Weighted cluster bounds for the Hubbard model with exchange on a chain with triangles and five sites per cell at n = 3/2

Spin-½ electrons move on an infinite one-dimensional lattice with sites A, B, C, D and E in each cell. Each cell's bonds, with the far end's cell offset in brackets, are of four types:
  α: A–B, A–E, B–C, C–E
  β: B–D, E–D(1)
  γ: B–E
  δ: E–B(1)
Coordination numbers are 2 for A, C and D, and 5 for B and E.

  H = Σ_bonds [−t T_ij + J S_i·S_j] + Σ_sites U d_i,

with T_ij = Σ_σ (c†_iσ c_jσ + h.c.), n_i = n_i↑ + n_i↓, d_i = n_i↑ n_i↓ and S_i the spin at i. Here t = 1, J = 2 and U = 3. There are n = 3/2 electrons per site, or 15/2 per cell, and e is the ground-state energy per site. How well do clusters of 2 to 8 sites bound e from below?

Bounds are rounded outwards (lower ones down, upper ones up), and levels are rounded down unless marked “about”; a tiny safety margin can shift even round values. Unless stated otherwise, gaps and percentages come from the printed numbers.

Single bonds. Sharing each site's terms equally among its bonds writes H − μ Σ n_i, with μ = 7, as a sum of two-site operators h.
  α, 4 per cell (1 = A, 2 = B): h = −T_12 + 2 S_1·S_2 + 1.5 d_1 + 0.6 d_2 − 3.5 n_1 − 1.4 n_2. With N = 0 to 4 electrons the lowest levels are 0, −3.9, −4.7 − 0.1√889 ≥ −7.6817, −6.3 − 0.2√34 ≥ −7.4662 and −7.7.
  β, 2 per cell (1 = B, 2 = D): h = −T_12 + 2 S_1·S_2 + 0.6 d_1 + 1.5 d_2 − 1.4 n_1 − 3.5 n_2. The levels are 0, −3.9, −4.7 − 0.1√889 ≥ −7.6817, −6.3 − 0.2√34 ≥ −7.4662 and −7.7.
  γ, 1 per cell (1 = B, 2 = E): h = −T_12 + 2 S_1·S_2 + 0.6(d_1 + d_2) − 1.4(n_1 + n_2). The levels are 0, −2.4, −3.25 − 0.05√2041 ≥ −5.5089, −4.6 and −4.4.
  δ, 1 per cell (1 = E, 2 = B): the same h as γ.
A cell has ⟨Σ n_i⟩ = 7.5, so e ≥ [4 × (−7.7) + 2 × (−7.7) − 5.5089 − 5.5089 + 7 × 7.5]/5 ≥ −0.9436.

Upper bounds come from trial states. Uncorrelated sites, filled at random so as to minimize just the on-site terms, have energy 1.5. A Hartree–Fock state in a doubled cell (local spins up to 0.28, hardly any net spin, densities that differ by up to 0.24 on equivalent sites) gives e ≤ 0.6087. Matrix-product states of bond dimension 16, 40 and 100 give e ≤ 0.4658, 0.4600 and 0.4593. A gap is the distance from a lower bound to 0.4593, relative to the energy 1.5 − 0.4593 = 1.0407 gained over the uncorrelated sites.

Anderson's clusters. Averaging a ground state over the lattice's symmetries keeps its energy and gives equivalent terms equal means. The equivalent sites are A ~ C and B ~ E. So if a cluster operator h has the same total coefficient, for each type of term, as one cell of H − μ Σ n_i, then 5e − 7.5μ = ⟨h⟩, which is at least the lowest level λ of h over all sectors of particle number and Sᶻ. Each bound has its own best μ, and a cluster's means refer to a mixture of the lowest states of h with the right density. Several clusters (I, II, …) may share h, and then their λ add. In equal sharing, each of them counts once for every symmetric copy that it has per cell. The table gives the lower bound on e when each total is shared equally, and when the shares are optimized. Sites are named by position, so B1 is site B of cell 1.
row | sites | shape | bonds | largest sector | equal weights | optimized | gap | seconds
(a) | A0 B0 E0; E0 B1 D1 | triangle; triangle | 2α 1γ; 2β 1δ | 9 | −0.0042 | 0.0656 | 38% | 0.2
(b) | A0 B0 D0 E0; A0 E0 B1 D1 | triangle, one dangling site; triangle, one dangling site | 2α 1β 1γ; 1α 2β 1δ | 36 | −0.0407 | 0.0972 | 35% | 0.3
(c) | A0 B0 E0 B1 D1 | two triangles | 2α 2β 1γ 1δ | 100 | 0.2304 | 0.2699 | 18% | 0.2
(d) | A0 B0 C0 E0 B1 D1 | three triangles | 4α 2β 1γ 1δ | 400 | 0.3576 | 0.3901 | 6.6% | 0.4
(e) | A0 B0 C0 D0 E0 B1 D1 | three triangles, one dangling site | 4α 3β 1γ 1δ | 1225 | 0.2766 | 0.3901 | 6.6% | 2
(f) | E0 A1 B1 C1 D1 E1 B2 D2 | four triangles | 4α 4β 1γ 2δ | 4900 | 0.3371 | 0.4067 | 5.1% | 5
With equal weights (b), (e) and (f) each lose to some smaller cluster. Optimized, (d) with 6 sites beats every equal-weight row.

Number the sites as listed, from 1. Row (a) has bonds α 12 13, γ 23 in I and β 13 23, δ 12 in II. Its optimized weights, at μ = 5.41, round to
  h on I = −4(T_12 + T_13)/2 − T_23 + 8(S_1·S_2 + S_1·S_3)/2 + 2 S_2·S_3 + 6 d_1 − 1.39(d_2 + d_3)/2 − 10.82 n_1 − 0.89(n_2 + n_3)/2.
  h on II = −2(T_13 + T_23)/2 − T_12 + 4(S_1·S_3 + S_2·S_3)/2 + 2 S_1·S_2 + 7.39(d_1 + d_2)/2 + 3 d_3 − 9.93(n_1 + n_2)/2 − 5.41 n_3.
With 0, 1, 2, … electrons the lowest levels are about 0.00, −11.61, −19.966, −19.41, −19.961, −18.67, −18.81 on I; 0.00, −7.13, −14.75, −17.96, −20.286, −20.02, −20.290 on II. The proved minima give e ≥ [−19.9657 − 20.2901 + 5.41 × 7.5]/5 ≥ 0.0638. A separate certificate, not shown, has less rounded coefficients, and its own minima over all particle numbers give 0.0656.

Row (c) has bonds α 12 13, β 35 45, γ 23, δ 34. Its optimized weights, at μ = 4.99, round to
  h = −1.76 T_12 − 2.24 T_13 − 1.15 T_35 − 0.85 T_45 − T_23 − T_34 + 3.82 S_1·S_2 + 4.18 S_1·S_3 + 2.61 S_3·S_5 + 1.39 S_4·S_5 + 2 S_2·S_3 + 2 S_3·S_4 + 6 d_1 − 0.25 d_2 + 3.83 d_3 + 2.42 d_4 + 3 d_5 − 9.98 n_1 − 1.06 n_2 − 5.89 n_3 − 3.03 n_4 − 4.99 n_5.
The levels are about 0.00, −11.42, −22.42, −28.11, −32.95, −34.78, −36.066, −36.075, −36.076, −35.18, −34.90. The proved minimum gives e ≥ [−36.0763 + 4.99 × 7.5]/5 ≥ 0.2697. A separate certificate with less rounded coefficients gives 0.2699.

Row (d) has bonds α 12 14 23 34, β 46 56, γ 24, δ 45. Its optimized weights, at μ = 4.31, round to
  h = −1.45(T_12 + T_23)/2 − 2.55(T_14 + T_34)/2 − 1.17 T_46 − 0.83 T_56 − T_24 − T_45 + 3.82(S_1·S_2 + S_2·S_3)/2 + 4.18(S_1·S_4 + S_3·S_4)/2 + 2.32 S_4·S_6 + 1.68 S_5·S_6 + 2 S_2·S_4 + 2 S_4·S_5 + 6(d_1 + d_3)/2 + 1.48 d_2 + 4.27 d_4 + 0.25 d_5 + 3 d_6 − 8.62(n_1 + n_3)/2 − 2.06 n_2 − 5.35 n_4 − 1.21 n_5 − 4.31 n_6.
The levels are about 0.00, −7.54, −15.12, −19.74, −24.03, −27.66, −29.70, −29.92, −30.380, −30.372, −30.372, −29.19, −28.10. The proved minimum gives e ≥ [−30.3798 + 4.31 × 7.5]/5 ≥ 0.3890. A separate certificate with less rounded coefficients gives 0.3901.

Row (f) has bonds α 23 26 34 46, β 15 35 68 78, γ 36, δ 13 67. In its certificate, at μ = 4.15, h is the sum over rows of the coefficient times the average of the operators.
operators | equal share | mean at equal shares (uncertified) | optimized coefficient, rounded
T_ij on β bonds, total −2:
  T_15, T_78 | 1/2 | −0.35 | −0.85
  T_35, T_68 | 1/2 | 0.87 | −1.15
d_i on B and E, total 6:
  d_1, d_7 | 1/2 | 0.76 | 0.42
  d_3, d_6 | 1/2 | 0.17 | 5.58
S_i·S_j on β bonds, total 4:
  S_1·S_5, S_7·S_8 | 1/2 | −0.05 | 1.58
  S_3·S_5, S_6·S_8 | 1/2 | −0.10 | 2.42
n_i on B and E, total −8.3:
  n_1, n_7 | 1/2 | 1.76 | −1.1
  n_3, n_6 | 1/2 | 0.97 | −7.2
The terms that leave no choice add −4(T_23 + T_26 + T_34 + T_46)/4 − T_36 − (T_13 + T_67)/2 + 6(d_2 + d_4)/2 + 3(d_5 + d_8)/2 + 8(S_2·S_3 + S_2·S_6 + S_3·S_4 + S_4·S_6)/4 + 2 S_3·S_6 + 2(S_1·S_3 + S_6·S_7)/2 − 8.3(n_2 + n_4)/2 − 4.15(n_5 + n_8)/2.
The levels are about 0.00, −6.46, −13.52, −17.50, −21.33, −23.71, −26.13, −27.53, −28.70, −28.69, −29.091, −29.090, −29.092, −28.82, −28.76, −27.21, −26.50. The proved minimum gives e ≥ [−29.0919 + 4.15 × 7.5]/5 ≥ 0.4066. A separate certificate with less rounded coefficients gives 0.4067. Equal weights let ⟨T_35⟩ exceed ⟨T_15⟩ by 1.22, and the optimum brings both to about 0.26.

Reweighting (f) gains 0.0696, or 57% of its gap at equal weights. By the unrounded bounds of separate runs, reweighting only n_i gives 72% of that gain, only d_i gives 61%, only T_ij gives 27% and only S_i·S_j gives 1%. Reweighting all but n_i gives 65%, all but d_i gives 79%, all but T_ij gives 83% and all but S_i·S_j gives 88%.

The gap 0.0526 of (f) splits among the terms of H by the difference of their uncertified means:
term | coefficient per site | mean in the bound | in the best trial state | part of the gap
T_ij on α bonds | −0.8 | 0.705 | 0.699 | 0.005
T_ij on β bonds | −0.4 | 0.264 | 0.403 | −0.056
T_ij on γ bonds | −0.2 | 0.026 | −0.062 | 0.018
T_ij on δ bonds | −0.2 | 0.900 | 0.599 | 0.060
d_i on A and C | 1.2 | 0.621 | 0.630 | 0.011
d_i on B and E | 1.2 | 0.258 | 0.293 | 0.042
d_i on D | 0.6 | 0.862 | 0.766 | −0.058
S_i·S_j on α bonds | 1.6 | −0.088 | −0.084 | 0.006
S_i·S_j on β bonds | 0.8 | −0.031 | −0.045 | −0.011
S_i·S_j on γ bonds | 0.4 | −0.064 | −0.082 | −0.007
S_i·S_j on δ bonds | 0.4 | −0.298 | −0.191 | 0.043

Result: 0.4067 ≤ e ≤ 0.4593, a gap of 5.1%. The lower bound comes from the separate certificate for row (f). The best mean-field energy found, 0.6087, is too high by 0.1494 to 0.2020.